From DQ towards DQG, one inequality at a time: hydroxylamine (H₂NOH), (6e, 6o)

The model geometry is Cs, with these bond lengths in Å: N–O 1.41; N–H1, N–H2 1.02; O–H3 0.96. Angles: H1–N–O 105°, H3–O–N 104°. Dihedral: H1–N–O–H3 124°. H is the Coulomb Hamiltonian of 6 electrons in the 6 natural orbitals of a ¹A′ CASSCF/cc-pVDZ solution, with 6 inner orbitals (5 a′, 1 a″) kept full. This finite model is defined by its integrals in double precision, and its lower bounds say nothing about the continuum.

Orbitals (Cs labels; main atomic weights):
1 (a′): mixed; N 2p 28%, O 2p 27%, H1/H2 1s 19%
2 (a′): mixed; O 2p 37%, N 2p 24%, H3 1s 18%
3 (a″): σ(N–H); N 2p 59%, H1/H2 1s 39%
4 (a′): σ*(N–H); H1/H2 1s 53%, N 2s 20%, non-valence 10%
5 (a″): σ*(N–H); H1/H2 1s 59%, N 2p 36%
6 (a′): σ*(O–H3); H3 1s 60%, O 2p 22%

The determinant Φ with occupations |222000⟩ lies at −130.9967 hartree. E is H's lowest singlet eigenvalue, in millihartree (mEh) from there, and −E will be called the correlation energy. Starting from the DQ lower bound, how much does each short violated inequality of type G buy?

Energy bounds are rounded outwards (lower ones down, upper ones up). The gaps and percentages that follow come from the printed numbers.

⟨H⟩ is linear in the one- and two-electron density matrices (the moments), so its minimum under conditions that every state obeys is a lower bound, here certified in interval arithmetic. The minimizing moments are called the optimum. With annihilators a, occupations n = a†a and their total N, ⟨B†B⟩ ≥ 0 for any linear combination B of monomials aa (D), a†a† (Q) or a†a (G). The moments are spin-invariant, and obey the sum rules ⟨X(N − 6)⟩ = ⟨XS_z⟩ = 0 for X = 1 or a†a.

Full CI (95 ¹A′ functions) gives a state Ψ with the leading weights |222000⟩ 0.969, |220020⟩ 0.0054, |121110⟩ 0.0047, |112002⟩ 0.0047, |211110⟩ 0.0041, |202002⟩ 0.0039 and occupations 1.981, 1.978, 1.978, 0.021, 0.021, 0.021. Ψ proves E ≤ −66.378 and is numerically exact, so a lower bound's gap to that is its own slack. DQ gives E ≥ −154.7, a gap of 133% of the correlation energy, and DQG gives E ≥ −67.717 (2.0%, in 0.1 s). Each step below finds a few monomials that expose a violation in the last optimum, imposes the condition on all their combinations (a small block of its matrix), and minimizes again. Progress is given as a share of the way from DQ to DQG. Moments are uncertified, and those of the DQ optimum include the occupations 1.961, 1.963, 1.951, 0.049, 0.049, 0.028.

Step 1. The optimum violates G on orbital 6 [σ*(O–H3)]. For B = a†₆↑a₆↓, B†B = (1−n₆↑)n₆↓ = n₆↓ − n₆↑n₆↓ has the rounded mean 0.000 in Ψ, but −0.012 in that optimum. Then E ≥ −150.2, up by 4.5, and 5.2% of the way.

Step 2. The optimum violates G on orbitals 1 [mixed], 3 [σ(N–H)] and 4, 5 [σ*(N–H)]. Take B₁ = a†₅↓a₃↓, B₂ = a†₃↑a₅↑ and B₃ = a†₁↑a₄↑.
rounded mean of | Ψ | after step 1
B₁†B₁ = n₃↓(1−n₅↓) = n₃↓ − n₃↓n₅↓ | 0.987 | 0.973
B₂†B₂ = (1−n₃↑)n₅↑ = n₅↑ − n₃↑n₅↑ | 0.009 | 0.027
B₃†B₃ = (1−n₁↑)n₄↑ = n₄↑ − n₁↑n₄↑ | 0.005 | 0.022
B₁†B₂ = a†₃↓a₅↓a†₃↑a₅↑ = a†₃↑a†₃↓a₅↓a₅↑ | −0.074 | −0.167
B₁†B₃ = a†₃↓a₅↓a†₁↑a₄↑ = a†₁↑a†₃↓a₅↓a₄↑ | −0.040 | −0.120
B₂†B₃ = a†₅↑a₃↑a†₁↑a₄↑ = −a†₁↑a†₅↑a₄↑a₃↑ | 0.006 | 0.000
For B = B₁ + 3B₂ + 2B₃, the last column gives ⟨B†B⟩ = 0.973 + 9×0.027 + 4×0.022 − 6×0.167 − 4×0.120 + 12×0.000 = −0.178, against 0.556 in Ψ. Then E ≥ −145.2, up by 5.0, and 11% of the way.

Step 3. The optimum violates G on orbitals 4, 5 [σ*(N–H)]. Take B₁ = a†₄↑a₅↓ and B₂ = a†₅↑a₄↓.
rounded mean of | Ψ | after step 2
B₁†B₁ = (1−n₄↑)n₅↓ = n₅↓ − n₄↑n₅↓ | 0.006 | −0.003
B₂†B₂ = n₄↓(1−n₅↑) = n₄↓ − n₄↓n₅↑ | 0.006 | −0.003
B₁†B₂ = a†₅↓a₄↑a†₅↑a₄↓ = −a†₅↑a†₅↓a₄↓a₄↑ | −0.004 | −0.008
The last column's −0.003 for B₁ is already impossible, and the cross term makes it worse. For B = B₁ + B₂, ⟨B†B⟩ = −0.003 − 0.003 − 2×0.008 = −0.022, against 0.004 in Ψ. Then E ≥ −143.9, up by 1.3, and 12% of the way.

Step 4. The optimum violates G on orbitals 1, 2 [mixed]. Take B₁ = a†₁↑a₂↓ and B₂ = a†₂↑a₁↓.
rounded mean of | Ψ | after step 3
B₁†B₁ = (1−n₁↑)n₂↓ = n₂↓ − n₁↑n₂↓ | 0.005 | 0.000
B₂†B₂ = n₁↓(1−n₂↑) = n₁↓ − n₁↓n₂↑ | 0.007 | 0.000
B₁†B₂ = a†₂↓a₁↑a†₂↑a₁↓ = −a†₂↑a†₂↓a₁↓a₁↑ | −0.004 | −0.011
In the last column B₁ has a mean square of about zero, which by Cauchy–Schwarz leaves no room for such a cross term. For B = B₁ + B₂, ⟨B†B⟩ = 0.000 + 0.000 − 2×0.011 = −0.022, against 0.004 in Ψ. Then E ≥ −142.4, up by 1.5, and 14% of the way.

Step 5. The optimum violates G on orbitals 1, 2 [mixed], 3 [σ(N–H)], 4, 5 [σ*(N–H)] and 6 [σ*(O–H3)]. Take B₁ = a†₄↑a₂↑, B₂ = a†₃↓a₅↓ and B₃ = a†₁↑a₆↑.
rounded mean of | Ψ | after step 4
B₁†B₁ = n₂↑(1−n₄↑) = n₂↑ − n₂↑n₄↑ | 0.982 | 0.975
B₂†B₂ = (1−n₃↓)n₅↓ = n₅↓ − n₃↓n₅↓ | 0.009 | 0.025
B₃†B₃ = (1−n₁↑)n₆↑ = n₆↑ − n₁↑n₆↑ | 0.004 | 0.017
B₁†B₂ = a†₂↑a₄↑a†₃↓a₅↓ = a†₂↑a†₃↓a₅↓a₄↑ | 0.037 | 0.121
B₁†B₃ = a†₂↑a₄↑a†₁↑a₆↑ = −a†₁↑a†₂↑a₆↑a₄↑ | 0.003 | 0.128
B₂†B₃ = a†₅↓a₃↓a†₁↑a₆↑ = −a†₁↑a†₅↓a₆↑a₃↓ | 0.000 | −0.001
For B = B₁ − 3B₂ − 4B₃, the last column gives ⟨B†B⟩ = 0.975 + 9×0.025 + 16×0.017 − 6×0.121 − 8×0.128 − 24×0.001 = −0.302, against 0.881 in Ψ. Then E ≥ −140.9, up by 1.5, and 16% of the way.

Step 6. The optimum violates G on orbitals 2 [mixed], 3 [σ(N–H)] and 4, 5 [σ*(N–H)]. Take B₁ = a†₅↓a₃↓, B₂ = a†₃↑a₅↑ and B₃ = a†₂↑a₄↑.
rounded mean of | Ψ | after step 5
B₁†B₁ = n₃↓(1−n₅↓) = n₃↓ − n₃↓n₅↓ | 0.987 | 0.975
B₂†B₂ = (1−n₃↑)n₅↑ = n₅↑ − n₃↑n₅↑ | 0.009 | 0.025
B₃†B₃ = (1−n₂↑)n₄↑ = n₄↑ − n₂↑n₄↑ | 0.004 | 0.020
B₁†B₂ = a†₃↓a₅↓a†₃↑a₅↑ = a†₃↑a†₃↓a₅↓a₅↑ | −0.074 | −0.135
B₁†B₃ = a†₃↓a₅↓a†₂↑a₄↑ = a†₂↑a†₃↓a₅↓a₄↑ | 0.037 | 0.114
B₂†B₃ = a†₅↑a₃↑a†₂↑a₄↑ = −a†₂↑a†₅↑a₄↑a₃↑ | −0.005 | 0.003
For B = B₁ + 3B₂ − 3B₃, the last column gives ⟨B†B⟩ = 0.975 + 9×0.025 + 9×0.020 − 6×0.135 − 6×0.114 − 18×0.003 = −0.168, against 0.528 in Ψ. Then E ≥ −139.1, up by 1.8, and 18% of the way.

Step 7. The optimum violates G on orbital 4 [σ*(N–H)]. For B = a†₄↑a₄↓, B†B = (1−n₄↑)n₄↓ = n₄↓ − n₄↑n₄↓ has the mean 0.004 in Ψ, but −0.006 in that optimum. Then E ≥ −137.9, up by 1.2, and 19% of the way.

Step 8. The optimum violates G on orbitals 4 [σ*(N–H)] and 6 [σ*(O–H3)]. Take B₁ = a†₄↑a₆↑ and B₂ = a†₄↓a₆↓.
rounded mean of | Ψ | after step 7
B₁†B₁ = (1−n₄↑)n₆↑ = n₆↑ − n₄↑n₆↑ | 0.010 | 0.000
B₂†B₂ = (1−n₄↓)n₆↓ = n₆↓ − n₄↓n₆↓ | 0.010 | 0.000
B₁†B₂ = a†₆↑a₄↑a†₄↓a₆↓ = −a†₄↓a†₆↑a₆↓a₄↑ | 0.000 | −0.004
In the last column B₁ has a mean square of about zero, which by Cauchy–Schwarz leaves no room for such a cross term. For B = B₁ + B₂, ⟨B†B⟩ = 0.000 + 0.000 − 2×0.004 = −0.008, against 0.020 in Ψ. Then E ≥ −137.6, up by 0.3, and 20% of the way.

Step 9. The optimum violates G on orbitals 1 [mixed], 3 [σ(N–H)], 5 [σ*(N–H)] and 6 [σ*(O–H3)]. Take B₁ = a†₃↑a₁↓ and B₂ = a†₅↑a₆↓.
rounded mean of | Ψ | after step 8
B₁†B₁ = n₁↓(1−n₃↑) = n₁↓ − n₁↓n₃↑ | 0.0089 | 0.0011
B₂†B₂ = (1−n₅↑)n₆↓ = n₆↓ − n₅↑n₆↓ | 0.0101 | 0.0001
B₁†B₂ = a†₁↓a₃↑a†₅↑a₆↓ = a†₁↓a†₅↑a₆↓a₃↑ | −0.0004 | −0.0041
In the last column the cross term's size exceeds the Cauchy–Schwarz limit √(0.0011×0.0001) = 0.0003. For B = B₁ + B₂, ⟨B†B⟩ = 0.0011 + 0.0001 − 2×0.0041 = −0.0070, against 0.0182 in Ψ. Then E ≥ −137.4, up by 0.2, and 20% of the way.

Step 10. The optimum violates G on orbitals 4, 5 [σ*(N–H)] and 6 [σ*(O–H3)]. Take B₁ = a†₅↑a₆↓ and B₂ = a†₄↑a₅↓.
rounded mean of | Ψ | after step 9
B₁†B₁ = (1−n₅↑)n₆↓ = n₆↓ − n₅↑n₆↓ | 0.0101 | 0.0030
B₂†B₂ = (1−n₄↑)n₅↓ = n₅↓ − n₄↑n₅↓ | 0.0063 | 0.0001
B₁†B₂ = a†₆↓a₅↑a†₄↑a₅↓ = −a†₄↑a†₆↓a₅↓a₅↑ | −0.0002 | 0.0029
In the last column the cross term's size exceeds the Cauchy–Schwarz limit √(0.0030×0.0001) = 0.0005. For B = B₁ − B₂, ⟨B†B⟩ = 0.0030 + 0.0001 − 2×0.0029 = −0.0027, against 0.0168 in Ψ. Then E ≥ −137.4, with no visible gain.

Some later steps, taken in the same way:
step | type | the block's lowest eigenvalue | E ≥ | of the way | gap over −E
15 | G | −0.0016 | −136.9 | 20% | 106%
20 | G | −0.00053 | −136.7 | 21% | 106%
30 | G | −0.00027 | −136.4 | 21% | 105%
38 | G | −0.000021 | −136.4 | 21% | 105%

At step 10, withdrawing the block of step 1, 2, 3, 4, 5, 6, 7, 8, 9 or 10 would cost under 0.1, 5.3, 1.0, 0.1, 1.5, 2.9, 0.6, 0.3, 0.2 or under 0.1 mEh. After step 38 the search finds nothing more to add. After step 38, the whole matrix still has an eigenvalue of −0.31 in G.